How much charge puts NBe¹⁰⁺'s 1sσ level at −50?

An electron in ℝ³ has H = −½Δ − λ(7/r_A + 4/r_B) in atomic units, with A and B fixed 0.15 apart. 1sσ is the lowest level with axial angular momentum 0. We enclose the coupling λ at which its energy is −50.

Bounds are rounded outwards (lower ones down, upper ones up), and the denominator ⟨P·WP⟩ is rounded down. Gaps come from the printed bounds.

Put ξ = (r_A+r_B)/0.15, η = (r_B−r_A)/0.15 and ψ = e^(−0.75ξ)P(ξ,η). Times 2r_Ar_B, the equation becomes LP = λWP, with W = 1.65ξ + 0.45η ≥ 1.2 and
LP = −(ξ²−1)(P_ξξ − 1.5P_ξ) − 2ξ(P_ξ − 0.75P) − (1−η²)(P_ηη − 0.5625P) + 2ηP_η.
L is symmetric for the weight e^(−1.5ξ), under which ξ and η are independent, with ⟨ξ⟩ = 5/3, ⟨ξ²⟩ = 29/9, ⟨ξ³⟩ = 67/9, ⟨ξ⁴⟩ = 563/27, ⟨η²⟩ = 1/3, ⟨η⁴⟩ = 1/5, ⟨η⁶⟩ = 1/7 and ⟨η⁸⟩ = 1/9.

λ is the lowest eigenvalue of this problem, and Temple's bound needs a floor ρ under the second. The values of 1/λ are the eigenvalues of the attraction relative to −½Δ + 50. For one charge Z they are (1/10)Z times 1 (once), 1/2, 1/3, …, from hydrogen's levels at m = 0. By Weyl's inequality, the sum's second is at most A's second plus B's first. So 1/λ₂ ≤ (7/10)(1/2) + (2/5)(1), and ρ = 4/3 will do. Adding the two top ones already gives λ ≥ 10/11.

L acts as
L(1) = 0.5625 + 1.5ξ − 0.5625η²,
L(η) = 2.5625η + 1.5ξη − 0.5625η³,
L(η²) = −2 + 6.5625η² + 1.5ξη² − 0.5625η⁴,
L(ξ) = −1.5 − 1.4375ξ + 3ξ² − 0.5625ξη²,
so P = 22 + ξ + 6η + 3η² has LP = 4.875 + 31.5625ξ + 15.375η + 3ξ² + 9ξη + 7.3125η² + 3.9375ξη² − 3.375η³ − 1.6875η⁴ and WP = 36.3ξ + 9.9η + 1.65ξ² + 10.35ξη + 2.7η² + 4.95ξη² + 1.35η³.
Then ⟨P·LP⟩/⟨P·WP⟩ ≈ 1842.870/1792.640, the mean, is between 1.02802 and 1.02803, so λ ≤ 1.02803. The residual f = LP − 1.03WP is
4.875 − 5.8265ξ + 5.178η + 1.3005ξ² − 1.6605ξη + 4.5315η² − 1.161ξη² − 4.7655η³ − 1.6875η⁴.
Averaged over η, f² is about 39.752 − 78.362ξ + 55.377ξ² − 16.161ξ³ + 1.6913ξ⁴, and its exact coefficients give ⟨f²⟩ ≤ 2.55. The variance is at most ⟨f²/W⟩/⟨P·WP⟩, and W ≥ 1.2 puts that under 2.55/(1.2×1792.640) ≤ 0.00119. Temple's bound, mean − variance/(ρ − mean), is λ ≥ 1.02802 − 0.00119/(4/3 − 1.02803) ≥ 1.0241.

Goerisch's device recovers what W ≥ 1.2 wastes: for any polynomial w, ⟨f²/W⟩ ≤ 2⟨fw⟩ − ⟨Ww²⟩ + ⟨(f−Ww)²⟩/1.2. From 2.13 at w = 0, the best w of degrees (0,1) in ξ and η gives 1.95 (λ ≥ 1.02445), (1,2) gives 1.49 (λ ≥ 1.02529), (1,4) gives 1.27 (λ ≥ 1.02569), (2,6) gives 0.862 (λ ≥ 1.02644) and (4,8) gives 0.735 (λ ≥ 1.02667).

At w = 0, dropping any term but the 22 from 22 + ξ + 6η + 3η² leaves [0.958, 1.043] without 6η, [0.988, 1.031] without 3η² and [1.010, 1.030] without ξ.

Lehmann's method maximizes Temple's bound over all P of given degrees in ξ and η, still with ρ = 4/3. The small w has the same degrees as P, and the large w, which the gap refers to, one more in ξ and two more in η. Each row raises whichever degree turns out to help more.
degrees | λ ≥ (small w) | λ ≥ (large w) | λ ≤ | gap/λ | time
(0,0) | 0.925 | 0.982 | 1.046 | 6.2% | 2 ms
(0,1) | 0.980 | 1.004 | 1.032 | 2.7% | 3 ms
(0,2) | 1.0151 | 1.0217 | 1.0293 | 0.74% | 4 ms
(1,2) | 1.0257 | 1.0267 | 1.0280 | 0.13% | 10 ms
(2,2) | 1.02690 | 1.02737 | 1.02790 | 0.052% | 30 ms
(2,3) | 1.02759 | 1.02771 | 1.02788 | 0.017% | 50 ms
(3,3) | 1.027783 | 1.027819 | 1.027864 | 0.0044% | 70 ms
(4,3) | 1.027822 | 1.027841 | 1.027863 | 0.0021% | 0.1 s
(4,4) | 1.0278487 | 1.0278543 | 1.0278625 | 0.00080% | 0.2 s

By scaling, charges 7 and 4 at the distance 0.15λ have the energy (−50)/λ². By the virial theorem, distance times energy falls as they part, so NBe¹⁰⁺ at 0.15 has 1sσ above (−50)/1.027854 ≥ −48.65.